Weighted clusters for the spin-1/2 Heisenberg model in a field on the body-centred cubic lattice, h = 6

Spins 1/2 sit on the infinite body-centred cubic lattice. Its 3D cell has one site (A), and A(1,0,0) is A shifted by (1,0,0) cells. Each cell's four bonds are equivalent, with J = 1: A–A(1,0,0), A–A(0,1,0), A–A(0,0,1), A–A(1,1,1).
H = Σ J Sᵢ·Sⱼ − h Σ Sᶻᵢ counts each bond once, with h = 6 and ħ = 1. Bound the ground-state energy per site, e.

Bounds are rounded outwards (lower ones down, upper ones up), and a tiny safety margin can shift even round values. Gaps and percentages come from the printed numbers.

Let c be the mean of ⟨S·S⟩ over the bonds and m that of ⟨Sᶻ⟩ over the sites. Then e = 4c − 6m. Let each bond take the field 0.75 |J| from each end. One bond splits by its total Sᶻ, with levels −0.75, 0.25, −0.5, 1. Term by term, e ≥ −4 × 0.75 = −3.0000.

Any state bounds e from above. These repeat a unit along the given cell vectors, perhaps with commuting or disjoint gates on top, so that interval arithmetic can evaluate them on the infinite lattice.
optimized unit | repeated by | e ≤
two unentangled spins | (1,1,0) (1,0,1) (0,1,1) | −2.125 + 10⁻⁶
two spins with 8 commuting gates exp(−iθSᶻSᶻ), one a bond, in local axes | (1,1,0) (1,0,1) (0,1,1) | −2.1504
one 16-site cluster | (2,2,0) (2,0,2) (0,2,2) | −2.1380
one 16-site cluster joined by four 4-site gates | (2,2,0) (2,0,2) (0,2,2) | −2.1459

For Anderson's cluster bound, spread one cell's total couplings, 4 for c and −6 for m, over the matching terms in a cluster, to make an operator W. Averaged over its symmetry copies, ⟨W⟩ = e in the ground state, so e ≥ λ for its lowest eigenvalue λ. The weights can be tuned, and other terms added with weights that cancel over equivalent places, since neither changes that average. These are six of 43 clusters tried with tuned weights, each the best trade-off of bound and simplicity in its size range, except V, picked as a weaker contrast:
I, A with four of its eight neighbours: A, A(−1,0,0), A(0,−1,0), A(0,0,−1), A(1,1,1)
II, A with six of its eight neighbours: A, A(0,−1,0), A(0,0,−1), A(1,1,1), A(0,1,0), A(0,0,1), A(−1,−1,−1)
III, A with its eight neighbours: A, A(1,0,0), A(−1,0,0), A(0,1,0), A(0,−1,0), A(0,0,1), A(0,0,−1), A(1,1,1), A(−1,−1,−1)
IV, A with its eight neighbours and three further sites: A, A(−1,0,0), A(1,0,0), A(0,−1,0), A(0,0,−1), A(1,1,1), A(0,1,0), A(0,0,1), A(−1,−1,−1), A(−1,−1,0), A(−1,0,−1), A(0,1,1)
V, a bond with eight of its 14 neighbours and two further sites: A, A(1,0,0), A(−1,0,0), A(2,0,0), A(−2,0,0), A(3,0,0), A(0,−1,0), A(0,0,−1), A(1,1,0), A(1,0,1), A(0,−1,−1), A(1,1,1)
VI, a bond with twelve of its 14 neighbours: A, A(1,0,0), A(0,−1,0), A(0,0,−1), A(1,1,0), A(1,0,1), A(0,−1,−1), A(1,1,1), A(0,1,0), A(0,0,1), A(1,−1,0), A(1,0,−1), A(−1,−1,−1), A(2,1,1)

The table has certified lower bounds on e, with the number of free weights in brackets. The gap is from a row's best bound to the best trial state's energy, relative to that energy's magnitude, 2.1504.
cluster | sites | bonds | equal weights | tuned weights | added pair terms | added three-site terms | gap | seconds
I | 5 | 4 | −3.3001 | −2.4001 (1) | none free | none free | 12% | 0.2
II | 7 | 6 | −3.4762 | −2.2871 (1) | none free | none free | 6.4% | 0.8
III | 9 | 8 | −3.5834 | −2.2373 (1) | none free | none free | 4.0% | 3
IV | 12 | 20 | −2.5472 | −2.2277 (11) | −2.2191 (43) | −2.2160 (211)* | 3.1% | 49
V | 12 | 17 | −2.4966 | −2.2462 (7) | −2.2336 (23) | −2.2316 (65) | 3.8% | 35
VI | 14 | 25 | −2.4693 | −2.2133 (6) | −2.2067 (24) | not run | 2.6% | 11
A * marks a search that stopped early. On VI, tuned weights close 80% of the gap from −2.4693 and added pair terms 2.1%.

Number the sites of IV from 1 to 12. Each row's terms share its weight evenly.
for | terms | equal weight | mean in a ground state of that W | tuned weight
c | 1–2 | 0.2 | −0.305 | 0.5
c | 1–3 | 0.2 | −0.218 | 0.3
c | 1–4, 1–5, 1–6 | 0.6 | −0.265 | 1.1
c | 1–7, 1–8, 1–9 | 0.6 | −0.307 | 1.3
c | 2–10, 2–11, 2–12 | 0.6 | −0.148 | 0.3
c | 4–10, 5–11, 6–12 | 0.6 | 0.047 | 0.1
c | 7–11, 7–12, 8–10, 8–12, 9–10, 9–11 | 1.2 | −0.032 | 0.4
m | 1 | −0.5 | −0.235 | −2.6
m | 2 | −0.5 | 0.304 | −0.6
m | 3 | −0.5 | 0.487 | −0.2
m | 4, 5, 6 | −1.5 | 0.464 | −0.8
m | 7, 8, 9 | −1.5 | 0.409 | −1.2
m | 10, 11, 12 | −1.5 | 0.275 | −0.6
Equal weights let m be −0.235 on site 1 but 0.487 on the equivalent site 3. Tuning gives these two terms the weights −2.6 and −0.20, and both means become 0.333 in a mixture of the tuned W's lowest states. For total Sᶻ = 2, 3, 4, 5, 6, W's lowest levels are −2.1336, −2.2024, −2.2285, −2.1947, −2.0000, and no other sector goes below the least of them. With these rounded weights, interval Cholesky factorization proves W ≥ −2.2286, so e ≥ −2.2286. The table's −2.2277 comes from a separate certificate, with the weights tuned to seven decimals.

That optimum still tells apart operators that the lattice makes equivalent. Added terms equalize the set below, the best of up to four tried, using three of the 32 further free weights.
added terms | mean beforehand | weight
Sᶻ₁Sᶻ₁₂, Sᶻ₁Sᶻ₁₀, Sᶻ₁Sᶻ₁₁ | 0.109 | 1.28
Sᶻ₂Sᶻ₇, Sᶻ₂Sᶻ₈, Sᶻ₂Sᶻ₉ | 0.101 | −0.25
Sᶻ₃Sᶻ₆, Sᶻ₃Sᶻ₄, Sᶻ₃Sᶻ₅ | 0.097 | −0.37
Sᶻ₄Sᶻ₈, Sᶻ₅Sᶻ₇, Sᶻ₆Sᶻ₇, Sᶻ₆Sᶻ₈, Sᶻ₄Sᶻ₉, Sᶻ₅Sᶻ₉ | 0.099 | −0.66
The 13 earlier weights are now 0.5, 0.41, 1.29, 1.36, 0.15, 0.08, 0.21, −3.34, −0.38, −0.15, −0.58, −0.79, −0.76. With this rounding, W ≥ −2.2201, so e ≥ −2.2201, a gain of 0.0085. The table's −2.2191 comes from a separate certificate, with all 43 free weights tuned to seven decimals.

The best lower bound is the table's entry for VI with added pair terms, whose certificate isn't printed. So −2.2067 ≤ e ≤ −2.1504, which is 0.0254 to 0.0817 below the unentangled state's −2.125. Diagonalizing 16 sites with periods (2,2,0) (2,0,2) (0,2,2) gives an uncertified −2.1875.
uncertified mean | optimum of cluster VI | best trial state | difference × coefficient in e
c | −0.0309 | −0.0072 | 0.0948
m | 0.3472 | 0.3536 | −0.0384
The last column adds up to 0.0564, which differs from cluster VI's gap of 0.0563 as its optimum's means are only approximate.

Retuning cluster IV, without added terms, at other values of h gives these bounds, beside its uncertified means:
h | e ≥ | c | m
0 | −1.2501 | −0.31 | 0.00
2 | −1.3562 | −0.29 | 0.11
4 | −1.6781 | −0.20 | 0.22
8 | −3.0001 | 0.15 | 0.45
10 | −4.0001 | 0.25 | 0.50
14 | −6.0001 | 0.25 | 0.50
Used as a trial state at another h, the original ground state has energy e + (−m)(h − 6), which can't be below that row's bound. Since e ≤ −2.1504, h = 8 gives m ≤ (−3.0001 + 2.1504)/(−2) ≤ 0.425 and h = 4 gives m ≥ (−1.6781 + 2.1504)/2 ≥ 0.236.